Casimir bounds for a Heisenberg magnet in a field on the infinite honeycomb lattice with second neighbours

Site i has spin sᵢ and spin vector Sᵢ (ħ = 1), for which its name also stands. Letters name the sites of a cell, subscripts give the cell's coordinates, and H is the sum of h over all translations. Enclose the ground-state energy per cell, e₀, for
  h = 2a₀₀·b₀₀ + 2a₁₀·b₀₀ + 2a₀₁·b₀₀ + a₀₀·a₁₀ + a₀₀·a₀₁ + a₀₁·a₁₀ + b₀₀·b₁₀ + b₀₀·b₀₁ + b₀₁·b₁₀ − 13(a₀₀ᶻ + b₀₀ᶻ), with all spins 3/2

Bounds are rounded outwards (lower ones down, upper ones up). Percentages come from the rounded numbers as printed.

Giving each term its own lowest eigenvalue, e₀ ≥ −84. Larger blocks can do better, and the addition of angular momenta solves some of them. Translates of a term count as the same term.

Two groups of sites whose spins add up to p and q have, at total spin S, a scalar product of at least [S(S+1) − p(p+1) − q(q+1)]/2. When a block's field μ equals one of its allowed values of S, S(S+1)/2 − μS is least there. Allowing single bonds to take shares of the field, write h as the sum of the left sides in
  a₀₁·a₀₀ − (a₀₀ + a₀₁)ᶻ ≥ (2 − 2·(15/4))/2 − 1 = −15/4
  2[a₀₁·b₀₀ − (b₀₀ + a₀₁)ᶻ] ≥ 2[(2 − 2·(15/4))/2 − 1] = −15/2
  (1/2)[a₀₁·a₁₀ − (a₁₀ + a₀₁)ᶻ] ≥ (1/2)[(2 − 2·(15/4))/2 − 1] = −15/8
  (1/2)[a₀₁·a₁₀ − 2(a₁₀ + a₀₁)ᶻ] ≥ (1/2)[(6 − 2·(15/4))/2 − 4] = −19/8
  a₁₀·a₀₀ − (a₀₀ + a₁₀)ᶻ ≥ −15/4
  2[a₁₀·b₀₀ − (b₀₀ + a₁₀)ᶻ] ≥ −15/2
  2[a₀₀·b₀₀ − (a₀₀ + b₀₀)ᶻ] ≥ −15/2
  b₀₁·b₀₀ − (b₀₀ + b₀₁)ᶻ ≥ −15/4
  b₀₁·b₁₀ − (b₁₀ + b₀₁)ᶻ ≥ −15/4
  (1/2)[b₁₀·b₀₀ − (b₀₀ + b₁₀)ᶻ] ≥ −15/8
  (1/2)[b₁₀·b₀₀ − 2(b₀₀ + b₁₀)ᶻ] ≥ −19/8
The shared terms add up: −1·2 − 2 − (1/2)·2 − (1/2)·4 − 1·2 − 2 − 2 = −13 for a₀₀ᶻ; −2 − 2 − 2 − 1·2 − 1·2 − (1/2)·2 − (1/2)·4 = −13 for b₀₀ᶻ; 1/2 + 1/2 = 1 for a₀₁·a₁₀, b₀₀·b₁₀. So e₀ ≥ −46.

If the spins of two groups of sites add up to p ≥ q, the scalar product of their spin vectors is at least −q(p + 1). Allowing stars (a site with some of its neighbours), write h as the sum of the left sides in
  (7/18)[a₀₁·a₀₀ − 2(a₀₀ + a₀₁)ᶻ] ≥ (7/18)[(6 − 2·(15/4))/2 − 4] = −133/72
  (25/18)[a₀₁·b₀₀ − 2(b₀₀ + a₀₁)ᶻ] ≥ (25/18)[(6 − 2·(15/4))/2 − 4] = −475/72
  (7/18)[a₀₁·a₁₀ − 2(a₁₀ + a₀₁)ᶻ] ≥ −133/72
  (7/18)[a₁₀·a₀₀ − 2(a₀₀ + a₁₀)ᶻ] ≥ −133/72
  (25/18)[a₁₀·b₀₀ − 2(b₀₀ + a₁₀)ᶻ] ≥ −475/72
  (25/18)[a₀₀·b₀₀ − 2(a₀₀ + b₀₀)ᶻ] ≥ −475/72
  (7/18)[b₀₁·b₀₀ − 2(b₀₀ + b₀₁)ᶻ] ≥ −133/72
  (7/18)[b₀₁·b₁₀ − 2(b₁₀ + b₀₁)ᶻ] ≥ −133/72
  (7/18)[b₁₀·b₀₀ − 2(b₀₀ + b₁₀)ᶻ] ≥ −133/72
  (11/36)a₁₁·(a₁₀ + b₁₀ + a₂₀ + a₀₁ + b₀₁ + b₁₁ + a₂₁ + a₀₂ + a₁₂) ≥ −(11/36)·(3/2)·(29/2) = −319/48
  (11/36)b₁₁·(b₁₀ + b₂₀ + b₀₁ + a₁₁ + a₂₁ + b₂₁ + b₀₂ + a₁₂ + b₁₂) ≥ −319/48
Here 7/18 + (11/36)·2 = 1 for a₀₀·a₀₁, a₀₁·a₁₀, a₀₀·a₁₀, b₀₀·b₀₁, b₀₁·b₁₀, b₀₀·b₁₀; −(7/18)·4 − (25/18)·2 − (7/18)·4 − (7/18)·4 − (25/18)·2 − (25/18)·2 = −13 for a₀₀ᶻ; 25/18 + 11/36 + 11/36 = 2 for a₀₁·b₀₀, a₁₀·b₀₀, a₀₀·b₀₀; −(25/18)·2 − (25/18)·2 − (25/18)·2 − (7/18)·4 − (7/18)·4 − (7/18)·4 = −13 for b₀₀ᶻ. So e₀ ≥ −265/6 ≥ −44.1667.

Over all pairs of a group with total spin S, Σ Sᵢ·Sⱼ = [S(S+1) − Σ sᵢ(sᵢ+1)]/2. Allowing fully connected groups, write h as the sum of the left sides in
  (3/4)[a₀₀·b₀₀ + a₀₀·a₁₀ + a₀₀·a₀₁ + b₀₀·a₁₀ + b₀₀·a₀₁ + a₁₀·a₀₁ − 3(a₀₀ + b₀₀ + a₁₀ + a₀₁)ᶻ] ≥ (3/4)[(12 − 4·(15/4))/2 − 9] = −63/8
  (1/4)[a₀₀·b₀₀ + a₀₀·a₁₀ + a₀₀·a₀₁ + b₀₀·a₁₀ + b₀₀·a₀₁ + a₁₀·a₀₁ − 4(a₀₀ + b₀₀ + a₁₀ + a₀₁)ᶻ] ≥ (1/4)[(20 − 4·(15/4))/2 − 16] = −27/8
  (3/4)[b₁₀·b₀₁ + b₁₀·a₁₁ + b₁₀·b₁₁ + b₀₁·a₁₁ + b₀₁·b₁₁ + a₁₁·b₁₁ − 3(b₁₀ + b₀₁ + a₁₁ + b₁₁)ᶻ] ≥ −63/8
  (1/4)[b₁₀·b₀₁ + b₁₀·a₁₁ + b₁₀·b₁₁ + b₀₁·a₁₁ + b₀₁·b₁₁ + a₁₁·b₁₁ − 4(b₁₀ + b₀₁ + a₁₁ + b₁₁)ᶻ] ≥ −27/8
Here 3/4 + 1/4 + 3/4 + 1/4 = 2 for a₀₀·b₀₀, a₁₀·b₀₀, a₀₁·b₀₀; 3/4 + 1/4 = 1 for a₀₀·a₁₀, a₀₀·a₀₁, a₀₁·a₁₀, b₀₁·b₁₀, b₀₀·b₀₁, b₀₀·b₁₀; −(3/4)·9 − (1/4)·12 − (3/4)·3 − (1/4)·4 = −13 for a₀₀ᶻ; −(3/4)·3 − (1/4)·4 − (3/4)·9 − (1/4)·12 = −13 for b₀₀ᶻ. So e₀ ≥ −45/2 = −22.5. Allowing bipartite blocks (two groups with every bond between them) gains nothing.

For an upper bound, take the state, repeated under the translations (x, y) with y even, with
  the singlet b₀₀·a₀₁ = −15/4
  a₀₀ᶻ = b₁₁ᶻ = 3/2
A bond between separate factors of the state gives ⟨Sᵢᶻ⟩⟨Sⱼᶻ⟩. Two cells give e₀ ≤ [2·(−15/4) + (3/2)·(3/2) + 2·(3/2)·(3/2) + (3/2)·(3/2) − 13·3]/2 = −75/4 = −18.75.

Hence −22.5 ≤ e₀ ≤ −18.75, a gap of 20% of the trial energy's depth below the spectrum's mean (at 0).